Cutting 1-phenylnaphthalene into fragments: lower bounds in the Hubbard model

The molecule is C₁₆H₁₂, with the SMILES c1ccc(-c2cccc3ccccc23)cc1. Its 16 carbons, numbered in that order, have one π orbital each, and the 18 bonds are 1–2–…–14, 15–16, 1–16, 4–15, 5–14 and 9–14. The Hamiltonian is H = −t Σ hᵢⱼ + U Σ nᵢ↑nᵢ↓, where hᵢⱼ = Σσ (c†ᵢσ cⱼσ + h.c.) hops along a bond. Here t = 1 and U = 12, so energies are in units of t.

We bound E₀, the lowest energy of this finite lattice model with 16 π electrons, using interacting pieces of at most six atoms.

Bounds are rounded outwards (lower ones down, upper ones up). Gaps and percentages come from the printed numbers.

From above, the best determinant found, which breaks spin symmetry with |n↑ − n↓| up to 0.97, gives −2.972 and a matrix-product state of bond dimension 200 gives E₀ ≤ −3.963, with a hopping energy of −7.75. For a lower bound, put xᵢ = nᵢ − 1 and qᵢ = xᵢ²/2. Since Σxᵢ = 0, the on-site terms equal 12Σqᵢ. If H is cut into pieces, E₀ is at least the sum of their lowest eigenvalues, each taken over all electron numbers N and spins S (Anderson's bound).

Start with the stars (an atom and its neighbours). Each term is shared equally among those of the 16 pieces that contain it. Like pieces share a row.

piece | how many | N, S | energy ≥
−(1/2)(h₁₂ + h₂₃) + 4(q₁ + q₂ + q₃) | 6 | 3, 1/2 | −0.35386
−(1/2)(h₂₃ + h₃₄) + 4(q₂ + q₃) + 3q₄ | 6 | 3, 1/2 | −0.37727
−(1/2)(h₃₄ + h₄₅ + h₄,₁₅) + 4(q₃ + q₁₅) + 3(q₄ + q₅) | 2 | 4, 1 | −0.55160
−(1/2)(h₄₅ + h₅₆ + h₅,₁₄) + 3(q₄ + q₅ + q₁₄) + 4q₆ | 2 | 4, 1 | −0.57689

So E₀ ≥ −6×0.35386 − 6×0.37727 − 2×0.55160 − 2×0.57689 = −6.64376. The pieces' ground states disagree: ⟨h₅₆⟩ is 0.61 in {4, 5, 6, 14} but 0.79 in {5, 6, 7} (the symmetry-averaged trial state has 0.46), and ⟨q₅⟩ is 0.027 in {5, 6, 7} but 0.071 in {4, 5, 6, 14} (the trial state has 0.023). Moving a little of a term to the piece where it contributes the higher energy raises the sum.

The next table tunes the shares, then adds a free-electron piece that spans the whole graph (its minimum is −Σ|one-electron levels|), and then lets overlapping pieces trade terms Sᵢ·Sⱼ, xᵢxⱼ and longer hops that cancel in the sum. A linking piece is a bond that those rings miss, with its neighbours if that makes at most six.

pieces | how many | atoms in each | equal | tuned | free piece | trades | gap/hopping energy | seconds
bonds | 18 | 2 | −12.145 | −12.001 | −11.924 | −11.924 | 103% | 2.1
stars | 16 | 3–4 | −6.644 | −4.909 | −4.909 | −4.859 | 12% | 7.3
connected triples | 24 | 3 | −7.201 | −5.655 | −5.655 | −5.636 | 22% | 10
hexagons with linking pieces | 4 | 6 | −5.020 | −4.583 | −4.583 | −4.538 | 7.4% | 25
connected sets of four | 37 | 4 | −6.943 | −4.612 | −4.612 | −4.481 | 6.7% | 54
bonds with all their neighbours | 18 | 4–6 | −6.208 | −4.446 | −4.446 | −4.332 | 4.8% | 29

For the bonds with all their neighbours, the three steps remove 78%, 0% and 5% of the equal shares' gap. The connected sets of four end above the hexagons with linking pieces, although the latter have up to six atoms.

Here is a whole certificate on the bonds with all their neighbours, with the shares from the column “tuned” rounded. Copies are images under the symmetry (2↔16, 3↔15). A piece's slack is its mean in the symmetry-averaged trial state less its bound.

piece | copies | N, S | energy ≥ | slack
−0.27h₁₂ − 0.49h₂₃ − 0.21h₃₄ + 0.34q₁ + 5.87q₂ + 5.37q₃ − 0.06q₄ | 2 | 3, 1/2 or 5, 1/2 | −0.249 | 0.022
−0.5h₁₂ − 0.23h₁,₁₆ − 0.28h₂₃ + 5.66q₁ + 5.98q₂ + 0.38q₃ − 0.06q₁₆ | 2 | 4, 0 | −0.258 | 0.020
−0.23h₂₃ − 0.44h₃₄ − 0.18h₄₅ − 0.21h₄,₁₅ + 0.21q₂ + 5.52q₃ + 4.38q₄ − 0.02q₅ + 0.51q₁₅ | 2 | 5, 1/2 | −0.256 | 0.030
−0.14(h₃₄ + h₄,₁₅ + h₅,₁₄) − 0.3h₄₅ − 0.17h₅₆ + 0.22(q₃ + q₁₅) + 3.19q₄ + 3.64q₅ + 0.38q₆ − 0.03q₁₄ | 1 | 5, 1/2 or 7, 1/2 | −0.209 | 0.038
−0.18h₄₅ − 0.43h₅₆ − 0.19h₅,₁₄ − 0.22h₆₇ + 0.13(q₄ + q₇) + 4.37q₅ + 5.4q₆ + 0.19q₁₄ | 1 | 5, 1/2 | −0.244 | 0.034
−0.16h₄₅ − 0.18h₅₆ − 0.35h₅,₁₄ − 0.15h₉,₁₄ − 0.17h₁₃,₁₄ + 0.04q₄ + 3.95q₅ + 0.37q₆ + 0.05q₉ + 0.32q₁₃ + 3.89q₁₄ | 1 | 6, 0 | −0.235 | 0.041
−0.22h₅₆ − 0.51h₆₇ − 0.28h₇₈ − 0.06q₅ + 5.49q₆ + 5.86q₇ + 0.38q₈ | 1 | 4, 0 | −0.265 | 0.024
−0.14h₅,₁₄ − 0.16(h₈₉ + h₁₃,₁₄) − 0.15h₉,₁₀ − 0.32h₉,₁₄ − 0.03q₅ + 0.25q₈ + 3.51q₉ + 0.22q₁₀ + 0.35q₁₃ + 3.7q₁₄ | 1 | 5, 1/2 or 7, 1/2 | −0.216 | 0.035
−0.18(h₅,₁₄ + h₉,₁₄) − 0.24h₁₂,₁₃ − 0.44h₁₃,₁₄ + 0.17(q₅ + q₁₂) + 0.13q₉ + 5.68q₁₃ + 4.31q₁₄ | 1 | 5, 1/2 | −0.250 | 0.033
−0.27h₆₇ − 0.49h₇₈ − 0.22h₈₉ + 0.36q₆ + 5.84q₇ + 5.44q₈ − 0.06q₉ | 1 | 4, 0 | −0.251 | 0.023
−0.23h₇₈ − 0.41h₈₉ − 0.2h₉,₁₀ − 0.17h₉,₁₄ + 0.17q₇ + 5.43q₈ + 4.17q₉ + 0.43q₁₀ + 0.02q₁₄ | 1 | 5, 1/2 | −0.241 | 0.029
−0.21h₈₉ − 0.43h₉,₁₀ − 0.18h₉,₁₄ − 0.24h₁₀,₁₁ + 0.5q₈ + 4.26q₉ + 5.59q₁₀ + 0.23q₁₁ − 0.02q₁₄ | 1 | 5, 1/2 | −0.258 | 0.031
−0.22h₉,₁₀ − 0.5h₁₀,₁₁ − 0.25h₁₁,₁₂ − 0.06q₉ + 5.46q₁₀ + 5.7q₁₁ + 0.31q₁₂ | 1 | 3, 1/2 or 5, 1/2 | −0.253 | 0.025
−0.26h₁₀,₁₁ − 0.49h₁₁,₁₂ − 0.25h₁₂,₁₃ + 0.3q₁₀ + 5.75q₁₁ + 5.74q₁₂ + 0.01q₁₃ | 1 | 4, 0 | −0.257 | 0.020
−0.26h₁₁,₁₂ − 0.51h₁₂,₁₃ − 0.23h₁₃,₁₄ + 0.32q₁₁ + 5.78q₁₂ + 5.64q₁₃ − 0.06q₁₄ | 1 | 4, 0 | −0.260 | 0.024

So E₀ ≥ −2×0.249 − 2×0.258 − 2×0.256 − 0.209 − 0.244 − 0.235 − 0.265 − 0.216 − 0.250 − 0.251 − 0.241 − 0.258 − 0.253 − 0.257 − 0.260 = −4.465. The slacks of all copies add up to 0.501, which is this certificate's gap up to rounding, and 12% of that lies in the piece on {2, 3, 4, 5, 15} and its image. The best entry in the table of all the cuts gives −4.332 ≤ E₀ ≤ −3.963.